A particle in a wavy disc with the harmonics 1, 3 and 6

A hard wall follows (0.6ρ cos t, ρ sin t), with ρ = 1 + 0.2 cos t − 0.05 cos 3t − 0.05 cos 6t. Bound the lowest eigenvalue λ of the continuum −∇² inside.

Bounds, including those on the sums u and v, are rounded outwards (lower ones down, upper ones up). Percentages come from the printed bounds.

The area is 0.6135π, so Faber–Krahn gives λ ≥ 9.426. In polar coordinates, these two sums solve −∇²ψ = k²ψ exactly, for k = 3.23 and 3.41:

u = J₀(3.23r) + 0.44 J₁(3.23r) cos θ − 0.77 J₂(3.23r) cos 2θ − 0.34 J₃(3.23r) cos 3θ − 0.71 J₄(3.23r) cos 4θ + 0.92 J₅(3.23r) cos 5θ − 8.7 J₆(3.23r) cos 6θ
v = J₀(3.41r) + 0.49 J₁(3.41r) cos θ − 0.63 J₂(3.41r) cos 2θ − 0.35 J₃(3.41r) cos 3θ − 0.82 J₄(3.41r) cos 4θ + 1.2 J₅(3.41r) cos 5θ − 6.5 J₆(3.41r) cos 6θ

Along the part of the wall that symmetry doesn't repeat, with each term rounded to three decimals and left out if that gives zero:

t | r, θ | u on the wall | v on the wall
0° | 0.660, 0.0° | 0.149 + 0.249 − 0.294 − 0.051 − 0.030 + 0.009 − 0.015 = 0.017 | 0.082 + 0.269 − 0.255 − 0.060 − 0.042 + 0.015 − 0.015 = −0.006
15° | 0.735, 24.1° | 0.016 + 0.211 − 0.219 − 0.020 + 0.005 − 0.007 + 0.022 = 0.008 | −0.051 + 0.222 − 0.188 − 0.023 + 0.007 − 0.012 + 0.023 = −0.022
30° | 0.882, 43.9° | −0.205 + 0.125 − 0.014 + 0.064 + 0.080 − 0.025 + 0.009 = 0.034 | −0.263 + 0.119 − 0.012 + 0.072 + 0.109 − 0.040 + 0.009 = −0.006
45° | 0.970, 59.0° | −0.302 + 0.065 + 0.176 + 0.113 + 0.059 + 0.020 − 0.124 = 0.007 | −0.346 + 0.055 + 0.142 + 0.126 + 0.080 + 0.033 − 0.123 = −0.033
60° | 1.008, 70.9° | −0.334 + 0.034 + 0.291 + 0.101 − 0.028 + 0.055 − 0.064 = 0.055 | −0.371 + 0.026 + 0.231 + 0.112 − 0.038 + 0.090 − 0.063 = −0.013
75° | 1.064, 80.9° | −0.370 + 0.011 + 0.341 + 0.059 − 0.111 + 0.049 + 0.116 = 0.095 | −0.394 + 0.007 + 0.264 + 0.065 − 0.148 + 0.079 + 0.114 = −0.013
90° | 1.050, 90.0° | −0.363 + 0.362 − 0.133 + 0.188 = 0.054 | −0.390 + 0.282 − 0.178 + 0.185 = −0.101
105° | 0.893, 99.1° | −0.219 − 0.027 + 0.353 − 0.045 − 0.067 − 0.024 + 0.046 = 0.017 | −0.275 − 0.025 + 0.291 − 0.051 − 0.091 − 0.039 + 0.046 = −0.144
120° | 0.733, 109.1° | 0.019 − 0.076 + 0.258 − 0.055 − 0.010 − 0.014 − 0.011 = 0.111 | −0.049 − 0.080 + 0.221 − 0.064 − 0.014 − 0.023 − 0.011 = −0.020
135° | 0.679, 121.0° | 0.114 − 0.126 + 0.143 − 0.055 + 0.019 − 0.004 − 0.018 = 0.073 | 0.048 − 0.135 + 0.124 − 0.064 + 0.026 − 0.007 − 0.018 = −0.026
150° | 0.632, 136.1° | 0.200 − 0.182 − 0.011 − 0.031 + 0.026 + 0.006 + 0.001 = 0.009 | 0.135 − 0.198 − 0.009 − 0.036 + 0.036 + 0.009 + 0.001 = −0.062
165° | 0.535, 155.9° | 0.383 − 0.233 − 0.148 + 0.009 + 0.002 + 0.002 + 0.004 = 0.019 | 0.327 − 0.260 − 0.131 + 0.011 + 0.002 + 0.003 + 0.004 = −0.044
180° | 0.480, 180.0° | 0.484 − 0.248 − 0.188 + 0.023 − 0.009 − 0.002 − 0.002 = 0.058 | 0.434 − 0.281 − 0.168 + 0.027 − 0.013 − 0.003 − 0.002 = −0.006

A fine grid with a bound on the second derivative proves u ≥ 0.0030 and v ≤ −0.0053 on the whole wall. As v(0) = 1, a nodal domain of v lies inside, so λ ≤ 3.41² = 11.6281. If u were negative somewhere inside, that nodal domain would have the level 3.23², and so by Faber–Krahn an area of at least 0.5543π. For r ≤ 0.25, |Jₘ(x)| ≤ (x/2)ᵐ/m! gives u ≥ J₀(0.8075) − 0.246 > 0. The remaining area 0.551π is too small. So u is positive, and by Barta λ ≥ 3.23² = 10.4329. Linear programs for the coefficients, which must leave a margin for the gaps in the grid, give:

highest order | lower | upper | gap/upper | time
0 | 5.00 | none found | – | 0.3 s
1 | 5.2 | 17.4 | 70% | 0.5 s
2 | 9.4 | 13.3 | 29% | 0.4 s
4 | 9.9 | 12.0 | 18% | 0.5 s
7 | 10.68 | 11.45 | 6.7% | 0.7 s
11 | 10.91 | 11.16 | 2.2% | 1.0 s
17 | 10.94 | 11.13 | 1.7% | 1.7 s

The best lower bound, 10.94, beats Faber–Krahn by 16%.